Bosons with frustrated hopping on the face-centred cubic lattice at filling 1

Each site of the infinite face-centred cubic lattice holds any number of bosons, n = b†b. A site has 12 neighbours.
H = Σ_⟨ij⟩ K_ij + Σ u_i, with K_ij = b_i†b_j + h.c. and u = 10n(n − 1).
Bound e, the lowest energy per site at mean density ⟨n⟩ = 1.

Bounds and percentage ranges are rounded outwards (lower ends down, upper ends up). Gaps and other percentages come from the printed numbers.

Anderson's bound writes H as a sum of overlapping cluster Hamiltonians h, each at least its lowest level. Single bonds need no chemical potential here. Each h conserves N = Σ n, so small N can be diagonalized (levels at or near the minimum are rounded down, to certified floors). For the tail of large N, h is bounded by a sum of one-site floors, since ±K_ij ≤ n_i + n_j.
A bond has h = K₁₂ + (1/12)(u₁ + u₂). On |0, 2⟩, |1, 1⟩, |2, 0⟩ it is [5/3, √2, 0; √2, 0, √2; 0, √2, 5/3]. For N = 0…3 the lowest levels are 0, −1, −1.3334, −0.846. For whole n the floor is (5/6)n² − (11/6)n ≥ 0.7n − 26/15 on each end, so h ≥ 0.7N − 52/15, which is at least −0.6667 from N = 4 on. So e ≥ 6 × (−1.3334) ≥ −8.001.

Trial states bound e from above. The best Gutzwiller product of one-site states that was found has probabilities P(0), P(1), … ≈ 0.041, 0.919, 0.040, <0.001, … with |⟨b⟩| = 0.47; its phases are optimized over a 2-site cell. From its unrounded amplitudes, on-site energy 0.815 and hopping −0.882 give e ≤ −0.067. Products of clusters of 2 sites, holding 1/12 of the bonds, give −0.134. Those of 3 and 1 sites, holding 1/8 of the bonds, give −0.156. Those of 4 sites, holding 1/4 of the bonds, give −0.236.

In the table, a cluster's bonds first have equal weights within a class, each with its share of its ends. Then each u, n and bond gets its own weight. The chemical potential is optimized for every entry. Sectors up to the listed N are certified one by one. A 4-clique is four mutually bonded sites, and also counts as two triangles on one bond. Gaps from the reweighted bounds to −0.236 are relative to T = 0.716, the size of the hopping energy in the cluster product.
clusters | sites | N ≤ | states in the largest sector | e ≥ (equal) | e ≥ (reweighted) | gap | seconds
bonds | 2 | 24 | 25 | −8.001 | −8.001 | 1084% | 0.09
pairs of adjacent bonds | 3 | 7 | 36 | −7.101 | −7.040 | 950% | 0.1
triangles | 3 | 7 | 36 | −3.230 | −3.230 | 418% | 0.05
4-cliques | 4 | 8 | 165 | −2.094 | −2.094 | 259% | 0.1
two triangles on one bond | 4, 4, 4 | 10 | 286 | −2.900 | −2.097 | 260% | 3

At the optimum the 4-site cluster has N = 4, and P(n) ≈ 0.046, 0.909, 0.044, 0.001, <0.001, …, against 0.024, 0.952, 0.024, <0.001, … in the cluster product. Thus −2.094 ≤ e ≤ −0.236, and the Gutzwiller bound is too high by 23% to 284% of T.

With the hopping scaled by s, using reweighted 4-cliques:
s | e ≥ | Gutzwiller e ≤ | its largest |⟨b⟩|
1/4 | −0.228 | 0.000 | 0
1/2 | −0.729 | 0.000 | 0
3/4 | −1.369 | 0.000 | 0
5/4 | −2.874 | −0.413 | 0.67
3/2 | −3.695 | −0.934 | 0.76
2 | −5.420 | −2.254 | 0.85
As e is concave in s, the true hopping energy at s = 1 is at least (−5.42 + 0.236)/1 = −5.184 and at most (−0.236 + 0.228)/0.75 < −0.010.